How small can Cf⁵⁵⁺ be?

Cf⁵⁵⁺ (technetium-like californium) has 43 electrons and a fixed nucleus, with H = Σᵢ(−½∇ᵢ² − 98/rᵢ) + W (continuum, nonrelativistic, atomic units), where W sums 1/rᵢⱼ over 903 pairs. What do bounds on energies prove about ⟨Σrᵢ⟩, ⟨Σrᵢ²⟩ and ⟨Σ1/rᵢ²⟩ in an exact ground state, of energy E?

Bounds are rounded outwards (lower ones down, upper ones up), as are the two percentages that pin ⟨Σ1/rᵢ²⟩. The gap and percentages come from the printed numbers.

The Hartree–Fock determinant [Kr] 4d⁷ ⁴F gives E ≤ −27576. So for an observable A and any number t, a lower bound L on H + tA gives, in the ground state, t⟨A⟩ ≥ L − E ≥ L + 27576. Smearing the 43 electrons to Gaussians of width s lowers their repulsion, and their difference from a screening charge (charges q shaped like exp(−r²/a²)) has a positive Coulomb energy. Dropping that square gives Onsager's inequality W ≥ Σᵢu(rᵢ) − D, with u(r) = maxₛ[Σq erf(r/√(a² + s²))/r − 1/(√(2π)s)] and D = ΣΣqq′/√(π(a² + a′²)). That leaves independent electrons, whose lowest levels we add up. At t = 0, (q, a) = (1.7, 0.015), (5.3, 0.04), (16, 0.1), (19.9, 0.25) gives D ≤ 5396.99 (the unrounded sum of self-energies near 76.9, 280, 1021, 632 and cross terms near 238, 304, 152, 888, 470, 1334). At a few radii, with one term for each Gaussian and the smeared electron's self-energy last, adding the terms as rounded:

r | best s | u(r) | screened charge 98 − ru
0.01 | 0.011 | 94 + 141 + 179 + 90 − 36 = 468 | 93.3
0.02 | 0.013 | 72 + 132 + 177 + 90 − 31 = 440 | 89.2
0.05 | 0.022 | 33.7 + 93.1 + 163.3 + 88.3 − 18.1 = 360.3 | 80.0
0.1 | 0.036 | 17.0 + 52.5 + 130.7 + 84.5 − 11.1 = 273.6 | 70.6
0.2 | 0.066 | 8.5 + 26.5 + 78.5 + 72.2 − 6.0 = 179.7 | 62.1
0.5 | 0.18 | 3.40 + 10.60 + 31.98 + 38.94 − 2.22 = 82.70 | 56.7

Lower bounds on the filled levels of −½∇² − 98/r + u are 1s² −4350.10, 2s² −860.15, 2p⁶ −839.35, 3s² −300.10, 3p⁶ −289.89, 3d¹⁰ −270.69, 4s² −142.66, 4p⁶ −137.83, 4d⁷ −129.05, so E ≥ −22518.69 − 5396.99 ≥ −27916. That gap, 340 or 1.2% of the upper bound's size, gets divided by t, so t can't be small, while a large t distorts the atom.

The virial theorem puts the kinetic energy at T ≤ 27916. Hardy's inequality gives ⟨Σ1/rᵢ²⟩ ≤ 8T ≤ 223328. Filling oscillator shells, 2 × 1.5 + 6 × 2.5 + 12 × 3.5 + 20 × 4.5 + 3 × 5.5 = 166.5, gives ⟨Σrᵢ²⟩ ≥ 166.5²/2T ≥ 0.49. Filling hydrogenic ones gives ⟨Σ1/rᵢ⟩ ≤ 2√((2/2 + 8/8 + 18/18 + 15/32)T) ≤ 623, so ⟨Σrᵢ⟩ ≥ 43²/623 ≥ 2.96. Adding tA to the one-electron potential, and refitting the screening, gives, around the best t:

A | t | L | ⟨A⟩
Σ1/rᵢ² | −0.015 | −28736 | ≤ 77334
Σ1/rᵢ² | −0.03 | −29682 | ≤ 70200
Σ1/rᵢ² | −0.07 | −33251 | ≤ 81072
Σ1/rᵢ² | 0.02 | −26972 | ≥ 30200
Σ1/rᵢ² | 0.05 | −25786 | ≥ 35800
Σ1/rᵢ² | 0.1 | −24222 | ≥ 33540
Σrᵢ | 200 | −26510 | ≥ 5.33
Σrᵢ | 500 | −24571 | ≥ 6.01
Σrᵢ | 1000 | −21789 | ≥ 5.78
Σrᵢ² | 500 | −27096 | ≥ 0.96
Σrᵢ² | 1000 | −26430 | ≥ 1.14
Σrᵢ² | 2000 | −25434 | ≥ 1.07

With the term 1000r², (q, a) = (1.5, 0.014), (5.5, 0.04), (16.6, 0.11), (19.3, 0.18) gives D ≤ 6088.23 and, per electron, the lower bounds 1s² −4330.99, 2s² −833.77, 2p⁶ −814.60, 3s² −256.64, 3p⁶ −248.38, 3d¹⁰ −233.49, 4s² −53.71, 4f¹³ −52.14, so H + tA ≥ −20340.82 − 6088.23 ≥ −26430. Hence ⟨Σrᵢ²⟩ ≥ (−26430 + 27576)/1000 ≥ 1.14. Compared with t = 0, this filling has 13 more in 4f, with 6 fewer in 4p and 7 fewer in 4d.

With the term 500r, (q, a) = (1.5, 0.014), (5.1, 0.037), (16, 0.098), (20.3, 0.19) gives D ≤ 6120.90 and, per electron, the lower bounds 1s² −4312.53, 2s² −803.31, 2p⁶ −786.64, 3s² −208.23, 3p⁶ −201.58, 3d¹⁰ −190.39, 4s² 0.45, 4p⁶ 2.14, 4f⁷ 2.52, so H + tA ≥ −18449.98 − 6120.90 ≥ −24571. Hence ⟨Σrᵢ⟩ ≥ (−24571 + 27576)/500 ≥ 6.01.

The term −0.03/r² lowers the effective l of s states to √(¼ − 0.06) − ½ = −0.064. Then (q, a) = (1.6, 0.013), (5.5, 0.039), (16.1, 0.099), (19.7, 0.25) gives D ≤ 5479.79 and, per electron, the lower bounds 1s² −5015.60, 2s² −930.20, 2p⁶ −857.67, 3s² −316.80, 3p⁶ −294.14, 3d¹⁰ −272.47, 4s² −148.34, 4p⁶ −139.33, 4d⁷ −129.74, so H + tA ≥ −24201.60 − 5479.79 ≥ −29682. Hence ⟨Σ1/rᵢ²⟩ ≤ (−29682 + 27576)/(−0.03) ≤ 70200.

For comparison, per electron in the determinant's (not canonical) orbitals:

subshell | ⟨1/r²⟩ | ⟨r⟩ | ⟨r²⟩
1s | 19025 | 0.0154 | 0.000318
2s | 2171 | 0.0643 | 0.00484
2p | 726 | 0.0542 | 0.00355
3s | 531 | 0.157 | 0.0281
3p | 177 | 0.149 | 0.0255
3d | 103 | 0.129 | 0.0191
4s | 178 | 0.308 | 0.106
4p | 59.5 | 0.303 | 0.104
4d | 34.4 | 0.290 | 0.0963
sum over all 43 | 50856 | 7.45 | 1.94

So ⟨Σ1/rᵢ²⟩, of which 1s supplies 75%, is pinned between 70% and 139% of the determinant's value. The bound on ⟨Σrᵢ⟩ reaches 81% (from T alone, 40%), and that on ⟨Σrᵢ²⟩, of which 4d supplies 35%, reaches 59% (from T alone, 25%). Neither gets an upper bound, since for t < 0 the energy is unbounded below.